Four estimates tested against bounds for hard-core bosons on a graph of five sites and five bonds

The bonds ⟨ij⟩ are 1–2, 1–3, 2–4, 3–4, 4–5. N bosons, at most one to a site, have H = Σ [V nᵢnⱼ − t(bᵢ†bⱼ + bⱼ†bᵢ)]. On which side of the lowest eigenvalue E₀ do the usual estimates from three moments of a state φ fall?
  (a) N = 3; t = 1; V = −4; φ is spread over all configurations
  (b) N = 3; t = 1; V = 6; φ is spread over all configurations

Bounds are rounded outwards (lower ones down, upper ones up), while estimates and Ritz values are rounded to the nearest. Percentages come from the rounded numbers as printed.

(a) No off-diagonal element is positive, so by Perron–Frobenius some ground state is nonnegative and has every symmetry. Up to the site permutation (2 3), the amplitudes (with their weights) are ψ₁ on 11100 (1), ψ₂ on 11010 (2), ψ₃ on 11001 (2), ψ₄ on 10011 (1), ψ₅ on 01110 (1), ψ₆ on 01101 (1), ψ₇ on 01011 (2). The weight w counts the configurations that share an amplitude. H is symmetric for the squared norm Σ wψ², and ⟨H⟩ = Σ wψ(Hψ)/Σ wψ². On the amplitudes, H acts as
  (Hψ)₁ = −8ψ₁ − 2ψ₂
  (Hψ)₂ = −ψ₁ − 8ψ₂ − ψ₃ − ψ₅
  (Hψ)₃ = −ψ₂ − 4ψ₃ − ψ₄ − ψ₆
  (Hψ)₄ = −2ψ₃ − 4ψ₄ − 2ψ₇
  (Hψ)₅ = −2ψ₂ − 8ψ₅ − ψ₆
  (Hψ)₆ = −2ψ₃ − ψ₅ − 2ψ₇
  (Hψ)₇ = −ψ₄ − ψ₆ − 8ψ₇

φ = (1, 1, 1, 1, 1, 1, 1) has Hφ = (−10, −11, −7, −8, −11, −5, −10) and H²φ = (102, 116, 52, 66, 115, 45, 93). Its means of H, H² and H³ are −90/10, 850/10, −8178/10, so its energy is η = −9, with variance σ² = 4 and third central moment κ = 96/5. In the span of φ and Hφ, the Ritz values are η + y ± √(y² + σ²) with y = κ/(2σ²), here −33/5 ± √(144/25 + 4) ≈ −9.724, −3.476, and φ's squared overlap with the lower state is p = [1 + y/√(y² + σ²)]/2 ≈ 0.884.

For any positive ψ, the lowest level is a weighted average of the entry-by-entry ratios Hψ/ψ, as the overlap of ψ with that nonnegative ground state shows. So the least ratio is a lower bound (Barta), while ⟨H⟩ is an upper bound. ψ = (52, 56, 12, 7, 57, 10, 8) gives Hψ = (−528, −569, −121, −68, −578, −97, −81), with ratios of about −10.15, −10.16, −10.08, −9.71, −10.14, −9.7, −10.125. The least gives E₀ ≥ −569/56 ≥ −10.1608, and ⟨H⟩ = (−27456 − 63728 − 2904 − 476 − 32946 − 970 − 1296)/(2704 + 6272 + 288 + 49 + 3249 + 100 + 128) ≤ −10.1466.

Hence −10.1608 ≤ E₀ ≤ −10.1466, a gap of 0.66% of the trial energy's depth below the best unsymmetrized configuration (at −8). Numerically (uncertified) E₀ ≈ −10.1472, so the lower bound has 96% of the slack.

Set against that enclosure, the estimates from φ (with the Ritz values and p unrounded) are
  Weinstein, η − σ: −11.000, below E₀
  Temple, η − σ²/(β − η) with the upper Ritz value for β: −9.724, above E₀
  Davidson, which multiplies the lower Ritz value's gain on η by 2 − p: −9.808, above E₀
  connected moments, η − σ⁴/κ: −9.833, above E₀
Temple's formula has returned the lower Ritz value, an upper bound: it needs a β that is at most the second level.

(b) Now
  (Hψ)₁ = 12ψ₁ − 2ψ₂
  (Hψ)₂ = −ψ₁ + 12ψ₂ − ψ₃ − ψ₅
  (Hψ)₃ = −ψ₂ + 6ψ₃ − ψ₄ − ψ₆
  (Hψ)₄ = −2ψ₃ + 6ψ₄ − 2ψ₇
  (Hψ)₅ = −2ψ₂ + 12ψ₅ − ψ₆
  (Hψ)₆ = −2ψ₃ − ψ₅ − 2ψ₇
  (Hψ)₇ = −ψ₄ − ψ₆ + 12ψ₇

φ = (1, 1, 1, 1, 1, 1, 1) has Hφ = (10, 9, 3, 2, 9, −5, 10) and H²φ = (102, 86, 12, −14, 95, −35, 123). Its means of H, H² and H³ are 60/10, 590/10, 6102/10, so η = 6, with σ² = 23 and κ = −99/5. The Ritz values are 1281/230 ± √(9801/52900 + 23) ≈ 0.754, 10.385, and p ≈ 0.455.

ψ = (1, 2, 10, 5, 5, 58, 5) gives Hψ = (8, 8, −5, 0, −2, −35, −3), with ratios of about 8, 4, −0.5, 0, −0.4, −0.60, −0.6. The least gives E₀ ≥ −35/58 ≥ −0.6035, and ⟨H⟩ = (8 + 32 − 100 − 10 − 2030 − 30)/(1 + 8 + 200 + 25 + 25 + 3364 + 50) = −2130/3673 ≤ −0.5799.

Hence −0.6035 ≤ E₀ ≤ −0.5799, a gap of 4.1% of the trial energy's depth below the best unsymmetrized configuration (at 0). Numerically E₀ ≈ −0.5867, so the lower bound has 71% of the slack.

Set against that enclosure, the estimates from φ (with the Ritz values and p unrounded) are
  Weinstein: 1.204, above E₀
  Temple: 0.754, above E₀
  Davidson: −2.103, below E₀
  connected moments: 32.717, above E₀
Weinstein's interval η ± σ always holds some level, but here not the lowest.